Is there a gap in a qubit chain with the move 0001 ↔ 1000?

Each site of an infinite chain has the states |0⟩, |1⟩, and H = Σhᵢ, where hᵢ acts on 4 consecutive sites as P₁ + P₂, with orthogonal projectors on
P₁: |0001⟩ − 3|1000⟩
P₂: |0111⟩
Bound Δ, the infimum of the positive spectrum over all finite defects and domain walls between zero-energy states.

All bounds are rounded outwards (lower ones down, upper ones up). The percentage width comes from the printed bounds, as does the percentage after “at least”, which is rounded down.

The moves conserve the count N(1). Up to period 3, the repeating patterns on which no term acts are 0, 1, 01, 001 and 011.

Upper bounds. H maps a finite defect in such patterns only to other shapes and positions of it, and any positive level among these is at least Δ (z is the Bloch phase per step, tried at ±1). A search of hundreds of defects for low levels gave these examples:
- …111 000 111… only hops, in steps of 1. On it 10H = 20 − 3z − 3z⁻¹. At z = 1 this is 7/5.
- …000 1 000… only hops, in steps of 3. On it 10H = 10 − 3z − 3z⁻¹. At z = 1 this is 2/5.

On 5 sites, h₁+h₂ splits the strings on which it acts into connected classes:
00001 01000 (and 1 more with this spectrum): [[1,−3], [−3,9]]/10, eigenvalues 0, 1
00011 10001 11000: [[1,−3,0], [−3,10,−3], [0,−3,9]]/10, eigenvalues 0, 7/10, 13/10
00111 (and 3 more with this spectrum): 1

On 7 sites, h₁+h₂+h₃+h₄ has these classes:
0000001 0001000 1000000 (and 6 more with this spectrum): [[1,−3,0], [−3,10,−3], [0,−3,9]]/10, eigenvalues 0, 7/10, 13/10
0000010 0010000 (and 1 more with this spectrum): [[1,−3], [−3,9]]/10, eigenvalues 0, 1
0000111 0100011 0110001 0111000: [[11,−3,0,0], [−3,10,−3,0], [0,−3,10,−3], [0,0,−3,19]]/10, characteristic polynomial (x − 1)(x − 2)(50x² − 100x + 41), eigenvalues (10 − 3√2)/10, 1, (10 + 3√2)/10, 2
0001011 1000011 1010001 1011000 (and 1 more with this spectrum): [[1,−3,0,0], [−3,10,−3,0], [0,−3,10,−3], [0,0,−3,9]]/10, characteristic polynomial x(x − 1)(50x² − 100x + 41), eigenvalues 0, (10 − 3√2)/10, 1, (10 + 3√2)/10
0001110 1000110 1100010 1110000: [[11,−3,0,0], [−3,10,−3,0], [0,−3,10,−3], [0,0,−3,9]]/10, characteristic polynomial 1000x⁴ − 4000x³ + 5720x² − 3440x + 729, eigenvalues 0.507, 0.808, 1.19, 1.49
0001111 1000111 1100011 1110001 1111000: [[11,−3,0,0,0], [−3,20,−3,0,0], [0,−3,10,−3,0], [0,0,−3,10,−3], [0,0,0,−3,9]]/10, eigenvalues 0.531, 0.885, 1.04, 1.38, …
0010111 (and 26 more with this spectrum): 1

A short certificate, checked exactly, is M = 0.35{h₁,h₂} + 0.25{h₂,h₃} + 0.4{h₃,h₄} + 0.5{h₁,h₃} + 0.5{h₂,h₄} + {h₁,h₄} + ΣᵢΣ_P aᵢ(P) Pᵢ ≥ 0, where h = ΣP:
projector | a₁, a₂, a₃, a₄ | 1 − Σa
P₁ | 0.3, 0.12, 0.13, 0.31 | 0.14
P₂ | 0.05, 0.01, 0.2, 0.6 | 0.14
The anticommutators have total weight 1 at each distance up to 3, as in H², and farther terms commute and have products ≥ 0. So the translates of M add up to at most H² − 0.14H, and Δ ≥ 0.14.

Lower bounds. Let εₘ be the least nonzero level of m consecutive terms with open ends. Terms more than 3 apart commute, so their products are ≥ 0, and ‖h‖ ≤ 1. Squaring the block and adding its translates, as Knabe did, then gives Δ ≥ (mεₘ − 3²)/(m − 3), which no length below makes positive. More flexibly, a semidefinite program makes Σᵢⱼhᵢhⱼ/(m − |i − j|) − γΣhᵢ/m + Y⊗1 − 1⊗Y ≥ 0 on the block, where Y acts on the excited states of m − 1 terms, within each class of strings that they connect. Over all translates Y cancels and only distant products are missing, so H² ≥ γH and Δ ≥ γ.
m | largest matrix | εₘ ≥ | in the class of | unknowns in Y | γ | seconds
4 | 5 | 0.5070 | 0001110 | 33 | 0.3948 | 0.2
5 | 6 | 0.4754 | 00011101 | 97 | 0.3980 | 0.4
6 | 10 | 0.4560 | 000111011 | 267 | 0.39982 | 1
7 | 15 | 0.4560 | 0001110011 | 711 | 0.399979 | 3
8 | 21 | 0.4433 | 00011101011 | – | not run | 0.3
9 | 28 | 0.4344 | 000111011011 | – | not run | 0.5

What mattered at m = 7. Each version of that inequality is limited by a worst block state (uncertified), whose products at distance 0, 1, … add up to about the best γ, in units of its energy. With Y = 0 it has 22, 2, 2, 47, 10, 17, ≈0% of its energy on successive terms, whereas Y forces equal shares.
version | % of its energy in the leading parts of h | products by distance | γ
Y = 0 | P₁: 82, P₂: 18 | 1.000, −0.144, −0.252, −0.368, 0.001, 0.001, ≈0 | 0.237
no products beyond distance 3 | P₁: 97, P₂: 3 | 1.000, −0.114, −0.029, −0.457 | 0.39927
full | P₁: 100, the rest: <1 | 1.000, −0.021, −0.005, −0.574, ≈0, ≈0, ≈0 | 0.399979

So 0.399979 ≤ Δ ≤ 2/5, a width of 0.0053% of the upper bound. The level ε₉ exceeds Δ by at least 8.6%.